Bounds on the pair-binding energy of an 11-site piece of the triangular lattice in the attractive Hubbard model

The sites, with one orbital each, lie on a triangular grid:

 1   2           3   4
   5   6   7   8
         9  10  11

The 16 nearest-neighbour bonds are 1–2, 3–4, 5–6–7–8, 9–10–11, 1–5, 2–5, 2–6, 3–8, 6–9, 7–9, 7–10, 8–10 and 8–11. The Hamiltonian is H = −t Σ hᵢⱼ + U Σ nᵢ↑nᵢ↓, where hᵢⱼ = Σσ (c†ᵢσ cⱼσ + h.c.) hops along a bond. Here t = −1 and U = −6, so energies are in units of |t|.

E(N) is the lowest energy of this finite lattice model with N electrons and any spin. We bound Δ = E(10) + E(8) − 2E(9).

Bounds are rounded outwards (lower ones down, upper ones up). Differences and percentages come from the printed numbers.

The one-electron levels are −2.1013, −1.9084, −1.2981, −1 (twice), −0.4038, −0.3083, 0.8247, 1.3403, 2.4895 and 3.3653, so nine free electrons leave an open shell, with three in the two orbitals at −1.

energy | N = 8 | N = 9 | N = 10 | second difference
free electrons | −12.6156 | −13.6156 | −14.6156 | 0.0000
least interaction energy | −24 | −24 | −30 | −6
best determinant found (upper bounds) | −27.607 | −29.461 | −34.089 | −2.774
Lanczos vector (upper bounds) | −28.969 | −30.838 | −35.653 | −2.946

The Lanczos vectors have spins 0, 1/2 and 0. To prove Δ < 0, a lower bound on E(9) must exceed the mean of its neighbours' upper bounds, −32.311. For each N we minimize ⟨H⟩ over moments for which ⟨A†B⟩ is a positive semidefinite matrix and ⟨A†(Σnᵢ − N)⟩ = 0, averaging over the symmetry (2↔5), and verify the dual solution in interval arithmetic. For N = 9 every multiplet has a member with total Sᶻ = ½, so that is fixed too. Rung 0 draws A and B from 1, cᵢσ, nᵢ, nᵢ↑nᵢ↓, cᵢ↑cᵢ↓ and the spins Sᵢ, and each later rung adds a family, all together with adjoints, spin-rotated images and i ↔ j.

rung | added | most moments | seconds | E(8) ≥ | E(9) ≥ | E(10) ≥ | Δ ≥ | Δ ≤
0 | – | 625 | 0.7 | −36.616 | −37.616 | −44.616 | −19.556 | 10.610
1 | nᵢ↓cᵢ↑ on the 11 sites | 899 | 0.8 | −30.266 | −32.741 | −37.154 | −5.744 | 0.860
2 | c†ⱼ↓cᵢ↑cᵢ↓ on the 16 bonds | 2369 | 8.7 | −29.953 | −32.328 | −36.774 | −5.051 | 0.034
3 | c†ᵢσ cⱼσ′ and cᵢσ cⱼσ′ on the 16 bonds | 4367 | 33 | −29.456 | −31.793 | −36.276 | −4.056 | −1.036

Rung 3 is the first to prove Δ < 0, so no chemical potential makes N = 9 the ground state. Moving one electron between two separate copies that hold 9 each lowers their total energy by 1.036 to 4.056. The last brackets on the three energies are 0.487, 0.955 and 0.623 wide, which makes that on Δ 3.020 wide, or 103% of the trial states' |Δ|.

Rung 2 gives these bounds when it is told less about the sector. With only the mean number fixed, it admits an equal mixture of 8 and 10 electrons, so no list of operators could prove Δ < 0.

rung 2 with | E(8) ≥ | E(9) ≥ | E(10) ≥ | Δ ≥ | Δ ≤
no condition on Sᶻ | −29.953 | −33.401 | −36.774 | −5.051 | 2.180
only ⟨Σnᵢ⟩ = N | −29.954 | −33.402 | −36.775 | −5.053 | 2.182

These are some of the last rung's uncertified moments, with the symmetry-averaged trial states' in brackets.

moment | N = 8 | N = 9 | N = 10
⟨n₁⟩ | 0.396 (0.413) | 0.498 (0.370) | 0.592 (0.535)
⟨n₂⟩ | 0.953 (1.132) | 1.145 (1.218) | 1.199 (1.303)
⟨n₃⟩ | 0.390 (0.324) | 0.567 (0.391) | 0.762 (0.790)
⟨n₄⟩ | 0.079 (0.047) | 0.168 (0.068) | 0.305 (0.287)
⟨n₆⟩ | 0.903 (0.914) | 0.887 (0.934) | 0.934 (0.863)
⟨n₇⟩ | 0.992 (0.795) | 1.100 (1.256) | 1.174 (1.205)
⟨n₈⟩ | 1.047 (1.111) | 0.977 (1.083) | 1.047 (0.988)
Σ⟨nᵢ↑nᵢ↓⟩ | 3.412 (3.396) | 3.569 (3.479) | 4.314 (4.280)

Around other electron numbers, rung 2 gives:

N | E(N) ≥ | E(N) ≤ | Δ ≥ | trial Δ | Δ ≤
5 | −18.158 | −16.959 | – | – | –
6 | −22.859 | −22.072 | 0.571 | 3.238 | 4.812
7 | −25.415 | −23.947 | −4.918 | −3.147 | −0.211
8 | −29.953 | −28.969 | 0.195 | 3.153 | 5.121
9 | −32.328 | −30.838 | −5.051 | −2.946 | 0.034
10 | −36.774 | −35.653 | 0.072 | 2.989 | 5.231
11 | −38.906 | −37.479 | −5.071 | −2.762 | 0.092
12 | −43.255 | −42.067 | 0.127 | 2.777 | 5.153
13 | −45.101 | −43.878 | – | – | –